Building Bazley's bound for ¹A′, ³A′ and ³A″ in LiHeH⁴⁺ (isosceles triangle with apex angle 150°, R = 1.25 bohr)

Two electrons move in the continuum around fixed nuclei: Li and H are each a distance R from He, at an angle of 150°, where R = 1.25. In atomic units Ĥ = h₁ + h₂ + 1/r₁₂, with h = −∇²/2 − 3/r_Li − 2/r_He − 1/r_H. Energies omit the nuclear repulsion, 2/1.25 + 6/1.25 + 3/2.415 ≈ 7.642. The point group is Cs, with Li at (0.81, 0, 0), He at (−0.43, −0.16, 0) and H at (−1.58, 0.32, 0). In each of the sectors ¹A′ (totally symmetric), ³A′ and ³A″ (transforming like z), the levels are E₀ ≤ E₁ ≤ …, with each multiplet counted once. Which configurations carry the lower bound on E₀?

Bounds are rounded outwards (lower ones down, upper ones up). Gaps and percentages come from the printed numbers.

The states of h below −1.44 are counted by the eigenvalues above 1 of its Birman–Schwinger kernel. Expanding that in 1518 Sturmians, with a bound on the rest, shows that eigenvalue number 14 is at most 0.972, so there are only 13: 9×a′ + 4×a″. Gaussian orbitals |i⟩ approximate those, and 5×a′ + 2×a″ more, marked °, allow for correlation. Bounds on their residuals prove h ≥ Σ eᵢ|i⟩⟨i| − 1.44(1 − P), where P projects on all 20. These are the main ones used below, with their radius about the centre of charge, their mean inverse distance from each kind of centre (which shows where they sit) and their e:

orbital | √⟨r²⟩ | ⟨1/r_Li⟩ | ⟨1/r_He⟩ | ⟨1/r_H⟩ | e
1a′ | 0.915 | 2.82 | 0.96 | 0.45 | −6.623
2a′ | 0.930 | 1.08 | 2.07 | 0.80 | −4.788
3a′ | 1.47 | 0.79 | 0.84 | 0.69 | −2.945
1a″ | 1.43 | 0.85 | 0.80 | 0.49 | −2.890
4a′ | 1.8 | 0.67 | 0.83 | 1.06 | −2.657
5a′ | 2.0 | 0.85 | 0.57 | 0.46 | −2.353
6a′ | 2.0 | 0.70 | 0.73 | 0.53 | −2.034
2a″ | 2.0 | 0.62 | 0.63 | 0.56 | −1.952
4a″ | 3.0 | 0.45 | 0.45 | 0.34 | −1.493
10a′° | 1.9 | 0.86 | 0.94 | 0.83 | −1.256
11a′° | 1.5 | 1.57 | 1.65 | 0.77 | −1.065
12a′° | 1.9 | 1.84 | 0.78 | 0.60 | −0.888
13a′° | 1.8 | 1.31 | 0.86 | 0.49 | −0.781
5a″° | 1.8 | 1.13 | 0.89 | 0.50 | −0.772
6a″° | 2.1 | 0.92 | 0.93 | 0.46 | −0.404

Without repulsion a configuration has its bare energy, the sum of its e. A state with an electron outside P is only known to lie above −6.623 − 1.44 = −8.063, a ceiling on every bound from these orbitals. Bazley's projection restores part of the repulsion: by Cauchy–Schwarz, 1/r₁₂ is at least the operator that is (Q r₁₂ Q)⁻¹ on a set Q of configurations and 0 elsewhere, so that replacement lowers every level. A bound is set either by an eigenvalue of the matrix inside Q or by something left outside. Q starts from the lowest configuration. Each later step adds the lowest one outside if that holds the bound down, and otherwise the one that gains most at that step. The first few give a certificate: with their bare energies D on a diagonal and a rounded matrix M ≥ Q r₁₂ Q, completing squares in D + M⁻¹ − x leaves as many negative ones as there are eigenvalues below x. That is done with the exact M⁻¹ and shown rounded, without terms under 0.0005, and rounding M and x can leave it a little below the table's row for the same configurations. The conclusions use each table's last row, and not these short certificates.

¹A′ has 14·15/2 (a′⊗a′) + 6·7/2 (a″⊗a″) = 126 configurations. From above, 256 correlated Gaussians give −11.7000, which leaves 1.5460 to recover from bare (1a′)².

added to Q | its bare energy | bound set by | E₀ ≥ | recovered
(1a′)² | −6.623 − 6.623 = −13.246 | Q's matrix | −11.985 | 81.6%
1a′ 2a′ | −6.623 − 4.788 = −11.411 | Q's matrix | −11.961 | 83.1%
1a′ 5a′ | −6.623 − 2.353 = −8.976 | Q's matrix | −11.935 | 84.8%
1a′ 12a′° | −6.623 − 0.888 = −7.511 | Q's matrix | −11.911 | 86.4%
1a′ 11a′° | −6.623 − 1.065 = −7.688 | Q's matrix | −11.895 | 87.4%
(2a′)² | −4.788 − 4.788 = −9.576 | Q's matrix | −11.880 | 88.4%
1a′ 13a′° | −6.623 − 0.781 = −7.404 | Q's matrix | −11.877 | 88.6%
all 126 |  | Q's matrix | −11.810 | 92.9%

For the first three, with x = −11.938:

rows of M | rows of M⁻¹, to four decimals | diagonal of D + M⁻¹ − x
0.794  −0.215  −0.177 | 1.3583  0.2479  0.1425 | 0.0503
−0.215  1.220  −0.073 | 0.2479  0.8669  0.0591 | 1.3939
−0.177  −0.073  1.814 | 0.1425  0.0591  0.5676 | 3.5296

The quadratic form is about 3.530(v₃ + 0.040v₁ + 0.017v₂)² + 1.393(v₂ + 0.176v₁)² + 0.0013v₁². Outside Q nothing is below (2a′)² at −9.576, so E₀ ≥ −11.938, against the table's −11.935.

³A′ has 14·13/2 (a′⊗a′) + 6·5/2 (a″⊗a″) = 106 configurations. From above, 256 correlated Gaussians give −10.6553, which leaves 0.7557 to recover from bare 1a′ 2a′.

added to Q | its bare energy | bound set by | E₀ ≥ | recovered
1a′ 2a′ | −6.623 − 4.788 = −11.411 | Q's matrix | −10.729 | 90.2%
1a′ 4a′ | −6.623 − 2.657 = −9.280 | Q's matrix | −10.717 | 91.8%
2a′ 4a′ | −4.788 − 2.657 = −7.445 | Q's matrix | −10.710 | 92.8%
2a′ 10a′° | −4.788 − 1.256 = −6.044 | Q's matrix | −10.704 | 93.6%
1a′ 10a′° | −6.623 − 1.256 = −7.879 | Q's matrix | −10.700 | 94.1%
2a′ 6a′ | −4.788 − 2.034 = −6.822 | Q's matrix | −10.696 | 94.6%
2a′ 12a′° | −4.788 − 0.888 = −5.676 | Q's matrix | −10.692 | 95.1%
all 106 |  | Q's matrix | −10.674 | 97.5%

For the first three, with x = −10.711:

rows of M | rows of M⁻¹, to four decimals | diagonal of D + M⁻¹ − x
1.466  −0.259  −0.189 | 0.7054  0.0838  0.0657 | 0.0054
−0.259  2.057  0.157 | 0.0838  0.4993  −0.0342 | 1.9303
−0.189  0.157  1.828 | 0.0657  −0.0342  0.5568 | 3.8228

The quadratic form is about 3.823(v₃ + 0.017v₁ − 0.009v₂)² + 1.930(v₂ + 0.044v₁)² + 0.0006v₁². Outside Q nothing is below 1a′ 3a′ at −9.568, so E₀ ≥ −10.711, against the table's −10.710.

³A″ has 14·6 (a′⊗a″) = 84 configurations. From above, 256 correlated Gaussians give −8.7923, which leaves 0.7207 to recover from bare 1a′ 1a″.

added to Q | its bare energy | bound set by | E₀ ≥ | recovered
1a′ 1a″ | −6.623 − 2.890 = −9.513 | Q's matrix | −8.866 | 89.8%
1a′ 4a″ | −6.623 − 1.493 = −8.116 | Q's matrix | −8.854 | 91.4%
1a′ 6a″° | −6.623 − 0.404 = −7.027 | Q's matrix | −8.844 | 92.8%
1a″ 5a′ | −2.890 − 2.353 = −5.243 | Q's matrix | −8.839 | 93.5%
1a′ 2a″ | −6.623 − 1.952 = −8.575 | Q's matrix | −8.835 | 94.1%
2a′ 2a″ | −4.788 − 1.952 = −6.740 | Q's matrix | −8.831 | 94.6%
1a′ 5a″° | −6.623 − 0.772 = −7.395 | Q's matrix | −8.829 | 94.9%
all 84 |  | Q's matrix | −8.810 | 97.5%

For the first three, with x = −8.845:

rows of M | rows of M⁻¹, to four decimals | diagonal of D + M⁻¹ − x
1.545  −0.342  −0.176 | 0.6829  0.1075  0.1037 | 0.0149
−0.342  2.856  −0.708 | 0.1075  0.4029  0.1608 | 1.1319
−0.176  −0.708  1.892 | 0.1037  0.1608  0.5983 | 2.4163

The quadratic form is about 2.416(v₃ + 0.043v₁ + 0.067v₂)² + 1.121(v₂ + 0.090v₁)² + 0.0014v₁². Outside Q nothing is below 1a′ 2a″ at −8.575, so E₀ ≥ −8.845, against the table's −8.844.

Taking out of the full Q every configuration with an orbital of one symmetry lowers the bounds by:

orbitals | ¹A′ | ³A′ | ³A″
a′ | 1.436 (to bare (1a′)²) | 0.737 (to bare 1a′ 2a′) | 0.703 (to bare 1a′ 1a″)
a″ | 0.015 | 0.002 | 0.703 (to bare 1a′ 1a″)

The full bounds took 14 s. In the vector that attains each (uncertified), the slack comes from the projected repulsion and from replacing h by e. Those two parts reach from the unrounded bound up to that vector's own true energy, and so need not add up to the gap to the Gaussians' upper bound. That gap is also given relative to the ionization energy (the ion's ground energy, from a separate trial function, less this level's upper bound: −6.621 + 11.700 = 5.079 for ¹A′, −6.621 + 10.655 = 4.034 for ³A′, −6.621 + 8.792 = 2.171 for ³A″).

sector | leading weights | true − projected repulsion | ⟨h₁ + h₂⟩ − bare | gap
¹A′ | (1a′)² 0.950, 1a′ 2a′ 0.039, 1a′ 5a′ 0.0033 | 1.4366 − 1.3175 = 0.1191 | 0.0095 | 0.1100 (2.2%)
³A′ | 1a′ 2a′ 0.994, 1a′ 4a′ 0.0028, 1a′ 3a′ 0.00060 | 0.7369 − 0.7225 = 0.0144 | 0.0053 | 0.0187 (0.46%)
³A″ | 1a′ 1a″ 0.972, 1a′ 2a″ 0.014, 1a′ 4a″ 0.0095 | 0.6809 − 0.6660 = 0.0149 | 0.0064 | 0.0177 (0.82%)